Valence bonds for a Heisenberg magnet on a graph of six sites and seven bonds

Site i has spin sᵢ and spin vector Sᵢ (ħ = 1). Enclose the lowest level E₀ of total spin 0, for
  (a) H = S₁·S₂ + S₂·S₃ + 4S₂·S₄ + 3S₃·S₄ + 3S₃·S₅ + 4S₄·S₅ + 3S₅·S₆, with all spins 1/2
  (b) H = S₁·S₂ + 3S₂·S₃ + 3S₂·S₄ − S₃·S₄ + 3S₃·S₅ + 3S₄·S₅ + S₅·S₆, with all spins 1/2
  (c) H = 2S₁·S₂ + 2S₂·S₃ + S₂·S₄ − S₃·S₄ + 2S₃·S₅ + S₄·S₅ + 2S₅·S₆, with all spins 1/2

Bounds, including those on percentages, are rounded outwards (lower ones down, upper ones up). Percentages come from the rounded numbers as printed.

(a) Let (i j) be the singlet ↑ᵢ↓ⱼ − ↓ᵢ↑ⱼ. A basis is a = (1 2)(3 4)(5 6), b = (1 6)(2 3)(4 5), c = (1 2)(3 6)(4 5), d = (1 4)(2 3)(5 6), e = (1 6)(2 5)(3 4). The operator Tᵢⱼ = ½ − 2Sᵢ·Sⱼ is 1 minus the swap, and crossed bonds reduce by (1 3)(2 4) = (1 2)(3 4) + (1 4)(2 3). It turns a, b, c, d, e into
  T₁₂: 2a, −c, 2c, −a, −a
  T₂₃: −d, 2b, −b, 2d, −b
  T₂₄: a + d, b + e, −a − b − d − e, a + d, b + e
  T₃₄: 2a, −e, −a, −a, 2e
  T₃₅: a + c, b + e, a + c, −a − b − c − e, b + e
  T₄₅: −c, 2b, 2c, −b, −b
  T₅₆: 2a, −d, −a, 2d, −a
Here H = 19/4 + K/2 with K = −T₁₂ − T₂₃ − 4T₂₄ − 3T₃₄ − 3T₃₅ − 4T₄₅ − 3T₅₆, and
  Ka = −21a + c − 3d
  Kb = −17b + c + 3d − 4e
  Kc = 7a + 5b − 13c + 4d + 4e
  Kd = 3a + 7b + 3c − 12d + 3e
  Ke = 4a − 2b − 13e

The characteristic polynomial is x⁵ + 76x⁴ + 2238x³ + 31792x² + 216893x + 565612. At x = −22.36 − u, it is −(u⁵ + 35.8u⁴ + 440.256u³ + 2140.10…u² + 3285.30…u + 31.29…), which has no zero for u ≥ 0, and at x = −22.35 it has the other sign, about 1.34. So the lowest root lies between −22.36 and −22.35. Hence −6.43 ≤ E₀ ≤ −6.425. The best single pairing, (1 2)(3 4)(5 6), has −21/4, so resonance supplies between 18% and 19% of E₀.

(b) Here H = 13/4 + K/2 with K = −T₁₂ − 3T₂₃ − 3T₂₄ + T₃₄ − 3T₃₅ − 3T₄₅ − T₅₆, and
  Ka = −8a
  Kb = −18b + c + d − 7e
  Kc = 6b − 11c + 3d + 3e
  Kd = 6b + 3c − 11d + 3e
  Ke = 2a − 4e

The characteristic polynomial is x⁵ + 52x⁴ + 1008x³ + 9080x² + 38048x + 59136 = (x + 4)(x + 8)(x + 14)(x² + 26x + 132). The lowest root is −13 − √37 ≈ −19.0828. Hence E₀ = −13/4 − √37/2 ≈ −6.2914. The best single pairing, (1 6)(2 4)(3 5), has −9/2, so resonance supplies about 28% of E₀.

(c) Here H = 9/4 + K/2 with K = −2T₁₂ − 2T₂₃ − T₂₄ + T₃₄ − 2T₃₅ − T₄₅ − 2T₅₆, and
  Ka = −9a − c + d
  Kb = −9b + 2c + 2d − 4e
  Kc = 3b − 8c + d + e
  Kd = 2a + 3b + 2c − 9d + 2e
  Ke = 4a − e

The characteristic polynomial is x⁵ + 36x⁴ + 478x³ + 2816x² + 6801x + 4284 = (x² + 16x + 51)(x³ + 20x² + 107x + 84). At x = −11 − u, x³ + 20x² + 107x + 84 is −(u³ + 13u² + 30u + 4). The lowest root is −8 − √13 ≈ −11.6056. Hence E₀ = −7/4 − √13/2 ≈ −3.5528. The best single pairing, (1 4)(2 3)(5 6), has −3, so resonance supplies about 16% of E₀.